Spin conditions in density-matrix bounds: HPCl⁺ with Cl–P–H at 180°, (8e, 7o)

The model geometry is Cs, with these bond lengths in Å: P–Cl 1.95; P–H 1.44. Angle: H–P–Cl 97°. From there the angle Cl–P–H is set to 180°. H is the Coulomb Hamiltonian of 8 electrons in the 7 natural orbitals of a CASSCF/cc-pVDZ solution, averaged equally over ³A″ and ¹A′, with 12 inner orbitals (10 a′, 2 a″) kept full. This finite model is defined by its integrals in double precision, and its lower bounds say nothing about the continuum.

Orbitals (Cs labels; main atomic weights):
1 (a″): Cl 3pπ
2 (a′): σ(P–Cl, P–H); P 3s 55%, Cl 3p 26%
3 (a′): σ(P–Cl, P–H); P 3p 41%, Cl 3p 29%
4 (a′), 5 (a″): P 3pπ
6 (a′): σ*(P–Cl, P–H); P 3s 32%, Cl 3p 29%, H 1s 28%
7 (a′): σ*(P–Cl, P–H); P 3p 42%, H 1s 27%, non-valence 12%

The determinant Φ with occupations |2221100⟩ and unpaired spins up lies at −800.3833 hartree. E is H's lowest triplet eigenvalue, in millihartree (mEh) from there, and −E will be called the correlation energy. How much does each way of imposing the spin tighten the lower bound, and can the bounds order the triplet and the singlet of this H?

Energy bounds are rounded outwards (lower ones down, upper ones up). The gaps and percentages that follow come from the printed numbers.

⟨H⟩ is linear in the one- and two-electron density matrices (the moments), so its minimum under conditions that every state obeys is a lower bound, here certified in interval arithmetic. The minimizing moments are called the optimum. With annihilators a, occupations n = a†a and their total N, ⟨B†B⟩ ≥ 0 for any linear combination B of monomials aa (D), a†a† (Q) or a†a (G). For aaa (T1) or a†aa (T2), the three-electron terms cancel in ⟨B†B + BB†⟩ ≥ 0. T2′ is ⟨B†B + CC†⟩ ≥ 0, where C is of type a†aa and B adds single annihilators to it.

Full CI (298 ³A″ functions) gives a state Ψ with the leading weights |2221100⟩ 0.932, |2121110⟩ 0.025, |2201120⟩ 0.014, |2111111⟩ 0.0074, |2021120⟩ 0.0037, |2211101⟩ 0.0031 and occupations 1.990, 1.956, 1.950, 1.000, 1.008, 0.078, 0.018. Ψ proves E ≤ −55.681 and is numerically exact, so a lower bound's gap to that is its own slack. The lowest singlet (¹A′, led by |2222000⟩ 0.803, |2220200⟩ 0.114) is at most −1.646, the lowest quintet (⁵A′, led by |1221110⟩ 0.926, |1211120⟩ 0.030) is at most 98.1 and the lowest septet (⁷A′, led by |1211111⟩ 0.806, |1121111⟩ 0.180) is at most 699.2.

With only ⟨X(N − 8)⟩ = 0, for X = 1 or a†a, every spin is admitted. ⟨X(S_z − 1)⟩ = 0 admits every S ≥ 1. ⟨S²⟩ = 2 on spin-averaged moments admits mixtures, such as 2/3 singlet and 1/3 quintet (2/3×0 + 1/3×6 = 2). Those trial states give 2/3×(−1.646) + 1/3×98.1 ≈ 31.6, which is above E, so this mixture does no harm. One can also fix ⟨S²⟩ together with any S_z of the triplet. In the top component, S_z = 1, which is Ψ's and has 5 ↑ and 3 ↓ electrons, ⟨S₋S₊⟩ = 2 − 1×2 = 0, so ⟨XS₊⟩ = 0 as well.

Lower bounds on E, with gaps over the correlation energy (– was not run):
imposed | moments | DQG | DQG+T1 | DQG+T1+T2′ | seconds | ⟨S²⟩ at DQG
no spin | 365 | −75.05 (35%) | −65.33 (17%) | −56.366 (1.2%) | 0.08/0.2/1.4 | 1.94
S², averaged | 365 | −74.79 (34%) | −62.99 (13%) | −56.353 (1.2%) | 0.08/0.2/1.4 | 2.00
S_z = 1 alone | 923 | −60.74 (9.1%) | −56.968 (2.3%) | – | 0.5/1.0 | 2.02
S², S_z = 0 | 923 | −69.42 (25%) | −60.58 (8.8%) | – | 0.4/0.9 | 2.00
S², S_z = 1, S₊ | 923 | −60.33 (8.3%) | −56.904 (2.2%) | −55.741 (0.11%) | 0.5/1.0/7.1 | 2.00

The top component closes 76% of the averaged DQG gap.

With S_z = 1 alone, the DQG optimum breaks ⟨XS₊⟩ = 0 for X = a†₅↓a₅↑.
term of XS₊ | Ψ | that optimum
a†₁↑a†₅↓a₅↑a₁↓ | 0.000 | 0.000
a†₂↑a†₅↓a₅↑a₂↓ | −0.006 | −0.006
a†₃↑a†₅↓a₅↑a₃↓ | −0.002 | −0.002
a†₄↑a†₅↓a₅↑a₄↓ | 0.007 | 0.012
n₅↓ − n₅↑n₅↓ | 0.006 | 0.012
a†₅↓a†₆↑a₆↓a₅↑ | −0.006 | −0.004
a†₅↓a†₇↑a₇↓a₅↑ | −0.001 | −0.002
sum | −0.002 (0 before rounding) | 0.010

Even in the top component, the DQG optimum violates T1, for example on orbitals 1 [Cl 3pπ] and 4 [P 3pπ]. For B = a₄↓a₄↑a₁↓ (braces are anticommutators), {B†, B} = n₁↓n₄↑n₄↓ + (1−n₁↓)(1−n₄↑)(1−n₄↓) = 1 − n₁↓ − n₄↑ − n₄↓ + n₁↓n₄↑ + n₁↓n₄↓ + n₄↑n₄↓ has the rounded mean 0.000 in Ψ, but −0.003 in that optimum. Alone, this inequality gives E ≥ −60.29, closing 0.9% of the gap.

There too, the DQG optimum violates T2, for example on orbitals 4, 5 [P 3pπ]. For B = a†₅↓a₄↓a₄↑, {B†, B} = n₄↑n₄↓(1−n₅↓) + (1−n₄↑)(1−n₄↓)n₅↓ = n₅↓ + n₄↑n₄↓ − n₄↑n₅↓ − n₄↓n₅↓ has the rounded mean 0.000 in Ψ, but −0.003 in that optimum. Alone, this inequality gives E ≥ −60.29, closing 0.9% of the gap.

With averaged moments, the DQG optimum violates T1, for example on orbitals 2, 3 [σ(P–Cl, P–H)] and 6 [σ*(P–Cl, P–H)]. Take B₁ = a₃↓a₃↑a₂↑ and B₂ = a₆↓a₆↑a₂↑.
rounded mean of | averaged Ψ | DQG
{B₁†, B₁} = n₂↑n₃↑n₃↓ + (1−n₂↑)(1−n₃↑)(1−n₃↓) = 1 − n₂↑ − n₃↑ − n₃↓ + n₂↑n₃↑ + n₂↑n₃↓ + n₃↑n₃↓ | 0.949 | 0.949
{B₂†, B₂} = n₂↑n₆↑n₆↓ + (1−n₂↑)(1−n₆↑)(1−n₆↓) | 0.016 | 0.002
{B₁†, B₂} = [n₂↑ + (1−n₂↑)]a†₃↑a†₃↓a₆↓a₆↑ = a†₃↑a†₃↓a₆↓a₆↑ | −0.116 | −0.122
In the last column the cross term's size exceeds the Cauchy–Schwarz limit √(0.949×0.002) = 0.044. For B = B₁ + 5B₂, ⟨B†B + BB†⟩ = 0.949 + 25×0.002 − 10×0.122 = −0.221, against 0.189 in the averaged Ψ.

The singlet is bounded with averaged moments and ⟨S²⟩ = 0. With the top component's bounds and the two trial energies, that encloses its height above the triplet.
conditions | singlet ≥ | at least | at most
DQG | −17.75 | −17.75 − (−55.681) = 37.931 | −1.646 − (−60.33) = 58.684
DQG+T1 | −9.83 | −9.83 − (−55.681) = 45.851 | −1.646 − (−56.904) = 55.258
DQG+T1+T2′ | −2.622 | −2.622 − (−55.681) = 53.059 | −1.646 − (−55.741) = 54.095
DQG proves that the triplet is the lower of the two in these orbitals, and the last rung pins the splitting to a width of 1.036, or 1.9% of the trial energies' difference.